Casimir bounds for Cu₁₀Gd₂ as an open chain of 12

Sites 1, 12 are Gd³⁺ (s = 7/2); sites 2…11 are Cu²⁺ (s = 1/2). H = Σ J Sᵢ·Sⱼ over 11 bonds (model values, cm⁻¹):
J = 40 on 2–3, 3–4, 4–5, 8–9, 9–10, 10–11
J = 30 on 5–6, 6–7, 7–8
J = −6 on 1–2, 11–12
Bound E₀, the lowest of its 65,536 energies, by splitting H into solvable pieces.

Bounds are rounded outwards (lower ones down, upper ones up). Gaps, the slack and its shares come from the printed numbers.

If H is a sum of pieces, E₀ is at least the sum of their lowest eigenvalues. S(A) sums the spins on the sites A, so S(A)² = Σ s(s+1) + 2Σ Sᵢ·Sⱼ. Two such spins of sizes a and b, coupled to c (written a ⊗ b → c), have S(A)·S(B) = [c(c+1) − a(a+1) − b(b+1)]/2. Images are under (1 12)(2 11)(3 10)(4 9)(5 8)(6 7).

Minimizing each bond, E₀ ≥ −2×6×(1/2)×(7/2) − 6×40×(1/2)×(1/2 + 1) − 3×30×(1/2)×(1/2 + 1) = −268.5. That would need S₃·S(2,4) = −2×0.75 = −1.5, below its minimum −1.

A star is a site with some of its neighbours. A linear program shares the couplings among stars:
  40 S₃·S(2,4) ≥ −40×(1/2)×(1 + 1) = −40; likewise S₁₀·S(9,11)
  15 S₅·S(4,6) ≥ −15×(1/2)×(1 + 1) = −15; likewise S₈·S(7,9)
  15 S₆·S(5,7) ≥ −15×(1/2)×(1 + 1) = −15; likewise S₇·S(6,8)
  −6 S₁·S₂ ≥ −6×(7/2)×(1/2) = −10.5; likewise S₁₁·S₁₂
  25 S₄·S₅ ≥ −25×(1/2)×(1/2 + 1) = −18.75; likewise S₈·S₉
Pairs in several pieces get their full J: 25 + 15 = 40 on 4–5; 2×15 = 30 on 5–6, 6–7 (and pairs equivalent by symmetry). So E₀ ≥ −2×40 − 2×15 − 2×15 − 2×10.5 − 2×18.75 = −198.5.

Any state's mean energy bounds E₀ from above. A collinear state with 3, 5, 7, 9, 11, 12 down satisfies every bond and gives −2×10.5 − 6×10 − 3×7.5 = −103.5. In a coupled state Sᵢ acts as gᵢS(A) (projection theorem), with g = 1 at first. Joining A to B adds the energy K times the product S(A)·S(B), where K = Σ J gᵢgⱼ over the bonds between them:
  Align S(4,6) to 1: g = 1/2.
  Align S(7,9) to 1: g = 1/2.
  S(7,9) with S₈, 1 ⊗ 1/2 → 1/2: product (0.75 − 2 − 0.75)/2 = −1, K = 30×(1/2) + 40×(1/2) = 35, energy −35; g scales by (2 − 1)/0.75 = 4/3 and −1/3.
  S(4,6) with S₅, 1 ⊗ 1/2 → 1/2: product (0.75 − 2 − 0.75)/2 = −1, K = 40×(1/2) + 30×(1/2) = 35, energy −35; g scales by (2 − 1)/0.75 = 4/3 and −1/3.
  S₂ with S(4,5,6), 1/2 ⊗ 1/2 → 1: product (2 − 0.75 − 0.75)/2 = 0.25, K = 0, energy 0; g scales by 1/2 and 1/2.
  S(7,8,9) with S₁₁, 1/2 ⊗ 1/2 → 1: product (2 − 0.75 − 0.75)/2 = 0.25, K = 0, energy 0; g scales by 1/2 and 1/2.
  S(7,8,9,11) with S₁₀, 1 ⊗ 1/2 → 1/2: product (0.75 − 2 − 0.75)/2 = −1, K = 40×(1/3) + 40×(1/2) = 100/3, energy −100/3; g scales by (2 − 1)/0.75 = 4/3 and −1/3.
  S(2,4,5,6) with S₃, 1 ⊗ 1/2 → 1/2: product (0.75 − 2 − 0.75)/2 = −1, K = 40×(1/2) + 40×(1/3) = 100/3, energy −100/3; g scales by (2 − 1)/0.75 = 4/3 and −1/3.
  S(7…11) with S₁₂, 1/2 ⊗ 7/2 → 4: product (20 − 0.75 − 15.75)/2 = 1.75, K = −6×(2/3) = −4, energy −7; g scales by (0.75 + 1.75)/20 = 1/8 and 7/8.
  S₁ with S(7…12), 7/2 ⊗ 4 → 1/2: product (0.75 − 15.75 − 20)/2 = −17.5, K = 0, energy 0; g scales by (15.75 − 17.5)/0.75 = −7/3 and 10/3.
  S(1,7…12) with S(2…6), 1/2 ⊗ 1/2 → 0: product (0 − 0.75 − 0.75)/2 = −0.75, K = −6×(−7/3)×(2/3) + 30×(5/27)×(4/9) = 956/81, energy −239/27.
So E₀ ≤ −2×35 − 2×100/3 − 7 − 239/27 = −4118/27, with S = 0.

method | certified E₀ | relative gap to −167.261
11 bonds | ≥ −268.50 | 61%
+ 10 stars | ≥ −198.50 | 19%
+ mixtures of S(A)², S(B)², S(A)·S(B) on pairs, ≤ 6 connected sites, stars or bicliques (<0.1 s) | ≥ −198.50 | 19%
SDP, ⟨O†O⟩ ≥ 0 for O linear in the spins (36 moments, <0.1 s) | ≥ −288.75 | 73%
SDP, O quadratic (857 moments, 0.8 s) | ≥ −168.01 | 0.45%
collinear | ≤ −103.50 | 38%
coupled | ≤ −152.51 | 8.8%
diagonalization (blocks ≤ 1011, 2 s) | −167.262 to −167.261 | 0

Uncertified ⟨Sᵢ·Sⱼ⟩, averaged over images, in the ground state (coupled state in brackets): 1.18 (1.17) on 1–2, −0.56 (−0.50) on 2–3, −0.35 (−0.33) on 3–4, −0.56 (−0.50) on 4–5, −0.32 (−0.50) on 5–6, −0.56 (−0.06) on 6–7. The last split's slack, −167.261 + 198.5 = 31.239, divides among its pieces by how far their means in that state (from unrounded correlations) exceed their minima:
piece | mean | minimum | share with images
25 S₄·S₅ | −13.9 | −18.75 | 31%
40 S₃·S(2,4) | −36.36 | −40 | 23%
−6 S₁·S₂ | −7.1 | −10.5 | 22%
15 S₅·S(4,6) | −13.15 | −15 | 12%
15 S₆·S(5,7) | −13.16 | −15 | 12%

Diagonalization finds S = 0 for the ground state. It puts other total spins, led by 1, above −167.222, so at least 0.039 cm⁻¹ higher.